Consistent marginals for the spin-½ XY comb with a field along z

Each cell n ∈ ℤ has spins aₙ and bₙ of length ½ (ħ = 1), and

H = Σₙ [aˣₙaˣₙ₊₁ + 0.5 aʸₙaʸₙ₊₁ − 0.75 aˣₙbˣₙ − 0.375 aʸₙbʸₙ − 1.5 (aᶻₙ + bᶻₙ)].

Bound the ground-state energy per cell, e, by requiring a cluster's density matrix to look translation invariant.

Gaps and percentages come from the printed, rounded numbers, unless stated otherwise.

On the consecutive sites a₁, b₁, a₂, b₂, a₃ (written a₁…a₃), sharing each term equally among its copies gives

K = (1/2) (aˣ₁aˣ₂ + aˣ₂aˣ₃) + (1/4) (aʸ₁aʸ₂ + aʸ₂aʸ₃) − (3/8) (aˣ₁bˣ₁ + aˣ₂bˣ₂) − (3/16) (aʸ₁bʸ₁ + aʸ₂bʸ₂) − (1/2) (aᶻ₁ + aᶻ₂ + aᶻ₃) − (3/4) (bᶻ₁ + bᶻ₂),

whose translates add up to H. The sectors of K begin at −1.51251 for even parity of the number of steps down from all spins up and −1.300 for odd. So e ≥ −1.51251 (bounds are verified and rounded outwards). Averaged over translations, the true state has the same reduced density matrix (marginal) on a₁b₁a₂ and a₂b₂a₃, and minimizing ⟨K⟩ under that condition raises the bound to −1.51041. To see what matters, each row below requires one more operator to have the same mean on all its copies in the cluster. Each was picked for its gain and simplicity, from up to 13 tried at that step.

operator | copies' means in the previous optimal density matrix | e ≥ | part of the full gain so far | lost if only this row is dropped (from unrounded values)
aᶻₙ | 0.493, 0.488, 0.494 | −1.51077 | 83% | 99%
aʸₙbʸₙ | −0.021, −0.013 | −1.51056 | 93% | 7%
aˣₙaˣₙ₊₁ | −0.029, −0.033 | −1.51046 | 98% | 5%
bʸₙaʸₙ₊₁ | 0.004, 0.007 | −1.51043 | 99% | 2%

The multipliers of these conditions add terms that cancel between translates. Rounded, they give the certificate

K′ = 0.55 aˣ₁aˣ₂ + 0.45 aˣ₂aˣ₃ + 0.25 aʸ₁aʸ₂ + 0.25 aʸ₂aʸ₃ − 0.375 aˣ₁bˣ₁ − 0.375 aˣ₂bˣ₂ − 0.25 aʸ₁bʸ₁ − 0.125 aʸ₂bʸ₂ − 0.35 aᶻ₁ − 1.1 aᶻ₂ − 0.05 aᶻ₃ − 0.75 bᶻ₁ − 0.75 bᶻ₂.

The multiplier of bʸₙaʸₙ₊₁ rounds to zero. The sectors of K′ begin at −1.51052 for even parity and −1.491 for odd. So e ≥ −1.51052. The last row's −1.51043 uses the multipliers before rounding, and the full −1.51041 uses all the conditions, in separate certificates.

Matrix-product states of bond dimension χ give e ≤ −1.50889 (χ = 2 to 32). The best product state found has −1.50000, so the correlation energy is about 0.00889. The table's three lower bounds impose no condition, equal means for the terms of H, and equal marginals. The gap from the third to −1.50889 is given relative to the correlation energy.

best cluster tried of each length | states | no condition | terms of H | marginals | gap | time
a₁b₁a₂ | 8 | −1.5149 | −1.5142 | −1.5142 | 60% | 0.4 s
a₁…b₂ | 16 | −1.5141 | −1.5141 | −1.5141 | 59% | 0.03 s
a₁…a₃ | 32 | −1.51251 | −1.51044 | −1.51041 | 17% | 0.04 s
a₁…b₃ | 64 | −1.5119 | −1.5104 | −1.5104 | 17% | 0.05 s
a₁…a₄ | 128 | −1.5115 | −1.50936 | −1.50934 | 5.1% | 0.1 s
a₁…b₄ | 256 | −1.5110 | −1.50934 | −1.50933 | 4.9% | 0.9 s

Hence −1.50933 ≤ e ≤ −1.50889. The lower bound comes from the marginals on a₁…b₄, by a separate certificate that is not printed. On a₁…b₄, operators outside H close 2% of the gap left at −1.50934.

uncertified mean | optimum on 5 spins | on 8 | trial state
aˣₙaˣₙ₊₁ | −0.031 | −0.026 | −0.024
aʸₙaʸₙ₊₁ | 0.026 | 0.023 | 0.022
aˣₙbˣₙ | 0.018 | 0.017 | 0.017
aʸₙbʸₙ | −0.016 | −0.016 | −0.016
aᶻₙ | 0.492 | 0.493 | 0.494
bᶻₙ | 0.499 | 0.499 | 0.499
bʸₙaʸₙ₊₁ | 0.005 | 0.004 | 0.004

The optimum has entropy 0.01 bits on a₁…a₃ but 0.07 on a₁b₁a₂, a drop that no translation-invariant state can have. On a₁…b₄ the drop is 0.052 bits.

With coefficient g on O = aᶻₙ + bᶻₙ, equal marginals within a₁…a₄ and freshly optimized trial states with χ ≤ 16 give:

g | e ≥ | e ≤ | product state | gap | ⟨O⟩ at the optimum | in the trial state
−0.375 | −0.5571 | −0.5539 | −0.5429 | 29% | 0.469 | 0.480
−0.75 | −0.79379 | −0.78997 | −0.78932 | 588% | 0.709 | 0.775
−1.5 | −1.50934 | −1.50889 | −1.50000 | 5.1% | 0.992 | 0.993
−2.25 | −2.25575 | −2.25562 | −2.25000 | 2.3% | 0.997 | 0.997
−3 | −3.004197 | −3.004152 | −3.000000 | 1.1% | 0.999 | 0.999